Lower bounds from smaller clusters, for charges (+3, −3, −3, +4) of masses (1.5, 1.5, 1.5, 1) in a plane

Four point charges move in a continuous plane, with H = Σ pᵢ²/2mᵢ + Σᵢ<ⱼ qᵢqⱼ/rᵢⱼ and ħ = 1. Particles 1 to 4 have charges +3, −3, −3, +4 and masses 1.5, 1.5, 1.5, 1. E is the bottom of the spectrum, at zero total momentum, with identical particles symmetric in space. Labels such as 12 name groups of particles. Bound E by splitting H.

Bounds are rounded outwards (lower ones down, upper ones up). Gaps, and percentages of them, come from the printed numbers.

If H is split into pieces, E is at least the sum of their ground energies. An attraction −g/r with kinetic energy νk²/2, where the momentum k is conjugate to the separation, has the ground energy −2g²/ν. An isolated pair has ν = 1/mᵢ + 1/mⱼ:
attracting pairs | g | ν | energy alone
12, 13 | 9 | 4/3 | −121.5
24, 34 | 12 | 5/3 | −172.8

Drop the repulsions (14, 23) and divide each particle's kinetic energy equally among its attractions. Rounded down, the pairs get ν₁₂ = ν₁₃ = 2/3; ν₂₄ = ν₃₄ = 5/6, so E ≥ −2[2 × 81/(2/3) + 2 × 144/(5/6)] = −1177.2. Tuning the shares was found to gain under 1%.

At zero total momentum p₁ can be eliminated, and any combination Σcₙpₙ with cⱼ − cᵢ = 1 (and c₁ = 0) is conjugate to the separation of i and j. A semidefinite program picks
k₁₂ = p₂ + 0.444p₃ + 0.616p₄, ν₁₂ = 0.931
k₁₃ = 0.444p₂ + p₃ + 0.616p₄, ν₁₃ = 0.931
k₂₄ = −0.38p₂ + 0.17p₃ + 0.62p₄, ν₂₄ = 1.248
k₃₄ = 0.17p₂ − 0.38p₃ + 0.62p₄, ν₃₄ = 1.248
To three decimals, Σνk² is 1.331p₂² + 1.331p₃² + 1.666p₄² + 1.331p₂·p₃ + 1.331p₂·p₄ + 1.331p₃·p₄, and twice the kinetic energy is 1.333p₂² + 1.333p₃² + 1.667p₄² + 1.333p₂·p₃ + 1.333p₂·p₄ + 1.333p₃·p₄. Unrounded, the latter minus the former is positive semidefinite. So E ≥ −2[2 × 81/0.931 + 2 × 144/1.248] ≥ −809.6.

A triple can also keep part of a repulsion. Each takes a positive part of the kinetic form, which fixes its three ν (rounded here, with their shares of the isolated values; the rest of each is spent in triples that lack that pair). Its energy is at least inf (hφ)/φ for its Hamiltonian h and any φ > 0 (Barta). Here log φ is a polynomial of 255 terms in compactified distances, and Bernstein expansions verify the infimum. With optimized shares:
123: potential −3.24/r₁₂ − 3.24/r₁₃ + 2.88/r₂₃, with ν₁₂ = 0.4778 (36%), ν₁₃ = 0.4778 (36%), ν₂₃ = 0.0744 (5.6%). Its pair 12 alone would have −43.94, and the triple is above −57.96.
124 (and likewise 134): potential −5.76/r₁₂ − 5.52/r₂₄ + 6/r₁₄, with ν₁₂ = 0.7544 (57%), ν₂₄ = 0.7066 (42%), ν₁₄ = 0.1895 (11%). Its pair 12 alone would have −87.96, and the triple is above −100.94.
234: potential −6.48/r₂₄ − 6.48/r₃₄ + 6.12/r₂₃, with ν₂₄ = 0.8933 (54%), ν₃₄ = 0.8933 (54%), ν₂₃ = 0.1593 (12%). Its pair 24 alone would have −94.01, and the triple is above −119.22.
So E ≥ −57.96 − 2 × 100.94 − 119.22 ≥ −379.1.

From above, 200 correlated Gaussians give E ≤ −324.6, in ball arithmetic. Relative to that energy:
pieces | E ≥ | gap | seconds
pairs, equal shares | −1177.2 | 263% | –
pairs, mixed momenta | −809.6 | 149% | 0.01
triples | −379.1 | 17% | 120
Thus −379.1 ≤ E ≤ −324.6, from the row for triples. Triples close 89% of the gap that pairs leave.

The rest is uncertified. The triples' own trial energies add up to −375.6, so up to about 6.4% of their gap comes from bounding them, and the rest from the splitting. With the repulsions dropped, the best triples would give about −777. In the Gaussian state the repulsion is 138 (14) and 115 (23), or 52% of the pairs' gap of 485.0. Each triple's mean in that state exceeds its bound. The last column is the loss, relative to |E|, of the best splitting without that triple and its copies.
triple | mean | excess, over all copies | loss without it
123 | −47.49 | 10.47 | 2.5%
124 (×2) | −86.85 | 28.18 | 56%
234 | −103.45 | 15.77 | 19%

The relaxations' optimal ⟨1/r⟩, beside the Gaussian state's:
pairs | coupling | pairs' optimum | triples' optimum | Gaussians
12, 13 | −9 | 38.7 | 23 | 20.2
14 | +12 | dropped | 9.9 | 11.5
23 | +9 | dropped | 11 | 12.8
24, 34 | −12 | 38.5 | 23 | 22.4